Counting the levels of a Coulomb, logarithmic and linear potential for charmonium

In the continuum in three dimensions, H = −0.625∇² + V(r), in GeV and GeV⁻¹, for two quarks of mass 1.6, with V(r) = −0.25/r + 0.2 ln r + 0.1r. For E = 2, 1.7 and 1.3, limit the number N(ℓ) of levels below E with angular momentum ℓ, and the total Σ(2ℓ + 1)N(ℓ).

Limits and their constants are rounded outwards to the digits shown (lower ones down, upper ones up), before being turned into whole counts. The tables' limits and the percentages come from the printed numbers.

In t = ln r, N(ℓ) counts the levels of −d²/dt² − q below −λ², where λ = ℓ + ½ and q = r²(E − V)/0.625. At E = 2, q = 0.08r(5 + 40r − 2r² − 4r ln r), which peaks at r ≈ 9.7 and vanishes at 14.8. As q ≤ 90.54 ≤ 10.5², only ℓ ≤ 9 can count (Hardy). Each nodal interval needs its own share of ∫q₊^p dt, where q₊ = max(q, 0) (Bargmann for p = 1, otherwise Glaser–Martin–Grosse–Thirring):
∫q₊ dt ≈ 106.58, times 1/2, gives N ≤ 53.29/λ
∫q₊² dt ≈ 6477.7, times 3/16, gives N ≤ 1215/λ³
∫q₊⁴ dt ≈ 3.6577×10⁷, times 945/8192, gives N ≤ 4220000/λ⁷
∫√q₊ dt ≈ 17.638, times 2/π, gives N ≤ 11.23, as V is monotonic (Calogero–Cohn)
Solvable wells in t, with y ∝ r^b, give both limits. Morse's c + A(2y − y²) has ⌈(√A − √(λ² − c))/|b| − ½⌉ levels. A negative count means none. Interval arithmetic proves:
(a) Aimed at ℓ = 0, y = (r/9.7)² allows q ≥ 90(2y − y²), so N ≥ ⌈4.243 − λ/2⌉.
(b) Aimed at ℓ = 0, y = (r/9.7)^(3/2) allows q ≤ 0.01 + 92(2y − y²), so N ≤ ⌈5.895 − 2√(λ² − 0.01)/3⌉.
The table has the three integral limits that depend on λ, which are to be rounded down, and the lettered ones, which are to be rounded up. Then come the range that all the limits prove, Calogero and Cohn's included, and the true N from a validated node count.
ℓ | p=1 | p=2 | p=4 | (a) | (b) | proved | N
0 | 106.6 | 9720 | 541000000 | 3.99 | 5.57 | 4–6 | 5
1 | 35.6 | 360 | 247000 | 3.49 | 4.90 | 4–5 | 5
2 | 21.4 | 77.8 | 6920 | 2.99 | 4.23 | 3–5 | 4
3 | 15.3 | 28.4 | 656 | 2.49 | 3.57 | 3–4 | 4
4 | 11.9 | 13.4 | 113 | 1.99 | 2.90 | 2–3 | 3
5 | 9.69 | 7.31 | 27.8 | 1.49 | 2.23 | 2–3 | 2
6 | 8.20 | 4.43 | 8.61 | 0.99 | 1.57 | 1–2 | 2
7 | 7.11 | 2.88 | 3.17 | 0.49 | 0.90 | 1 | 1
8 | 6.27 | 1.98 | 1.32 | −0.01 | 0.23 | 0–1 | 1
9 | 5.61 | 1.42 | 0.61 | −0.51 | −0.43 | 0 | 0
The total, 175, is bracketed by 4 + 12 + 15 + 21 + 18 + 22 + 13 + 15 = 120 and 6 + 15 + 25 + 28 + 27 + 33 + 26 + 15 + 17 = 192. For ℓ ≤ 9, Bargmann alone allows 1025, and all the integrals 451. Numerically, as λ rises from ½, N drops at λ ≈ 1.83, 3.57, 5.29, 6.99 and 8.68. These have Σλ ≈ 26.36 and Σλ³ ≈ 1195, which are 49% and 98% of their Lieb–Thirring limits, 53.29 and 1215.

At E = 1.7, q = 0.08r(5 + 34r − 2r² − 4r ln r), which peaks at r ≈ 8.0 and vanishes at 12.2. As q ≤ 52.78 ≤ 7.5², only ℓ ≤ 6 can count. The integrals are about 62.794, 2221.3, 4259800 and 13.681, so N ≤ 31.40/λ, 416.5/λ³, 491400/λ⁷ and 8.71.
(a) Aimed at ℓ = 4, y = (r/7.6)^(3/2) allows q ≥ −20.59 + 72(2y − y²), so N ≥ ⌈5.156 − 2√(λ² + 20.59)/3⌉.
(b) Aimed at ℓ = 0, y = (r/8)² allows q ≥ 52(2y − y²), so N ≥ ⌈3.105 − λ/2⌉.
(c) Aimed at ℓ = 0, y = (r/8)^(3/2) allows q ≤ 0.01 + 54(2y − y²), so N ≤ ⌈4.399 − 2√(λ² − 0.01)/3⌉.
ℓ | p=1 | p=2 | p=4 | (a) | (b) | (c) | proved | N
0 | 62.8 | 3340 | 62900000 | 2.11 | 2.85 | 4.08 | 3–5 | 4
1 | 20.94 | 124 | 28800 | 1.96 | 2.35 | 3.41 | 3–4 | 3
2 | 12.6 | 26.7 | 806 | 1.70 | 1.85 | 2.74 | 2–3 | 3
3 | 8.98 | 9.72 | 76.4 | 1.33 | 1.35 | 2.07 | 2–3 | 2
4 | 6.98 | 4.58 | 13.2 | 0.89 | 0.85 | 1.40 | 1–2 | 2
5 | 5.71 | 2.51 | 3.23 | 0.40 | 0.35 | 0.74 | 1 | 1
6 | 4.84 | 1.52 | 1.01 | −0.13 | −0.15 | 0.07 | 0–1 | 0
The total, 71, is bracketed by 3 + 9 + 10 + 14 + 9 + 11 = 56 and 5 + 12 + 15 + 21 + 18 + 11 + 13 = 95.

At E = 1.3, q = 0.08r(5 + 26r − 2r² − 4r ln r), which peaks at r ≈ 5.8 and vanishes at 8.91. As q ≤ 22.16 ≤ 5.5², only ℓ ≤ 4 can count. The integrals are about 26.972, 399.06, 134650 and 9.1576, so N ≤ 13.49/λ, 74.83/λ³, 15540/λ⁷ and 5.83.
(a) Aimed at ℓ = 3, y = (r/5.5)^(3/2) allows q ≥ −5.6 + 27(2y − y²), so N ≥ ⌈2.964 − 2√(λ² + 5.6)/3⌉.
(b) Aimed at ℓ = 0, y = (r/5.8)² allows q ≥ 22(2y − y²), so N ≥ ⌈1.845 − λ/2⌉.
(c) Aimed at ℓ = 0, y = (r/5.8)^(3/2) allows q ≤ 0.01 + 23(2y − y²), so N ≤ ⌈2.698 − 2√(λ² − 0.01)/3⌉.
ℓ | p=1 | p=2 | p=4 | (a) | (b) | (c) | proved | N
0 | 26.98 | 599 | 1990000 | 1.35 | 1.59 | 2.38 | 2–3 | 3
1 | 8.994 | 22.2 | 910 | 1.09 | 1.09 | 1.71 | 2 | 2
2 | 5.40 | 4.79 | 25.5 | 0.66 | 0.59 | 1.04 | 1–2 | 1
3 | 3.86 | 1.75 | 2.42 | 0.14 | 0.09 | 0.37 | 1 | 1
4 | 2.998 | 0.83 | 0.42 | −0.43 | −0.41 | −0.30 | 0 | 0
The total, 21, is bracketed by 2 + 6 + 5 + 7 = 20 and 3 + 6 + 10 + 7 = 26.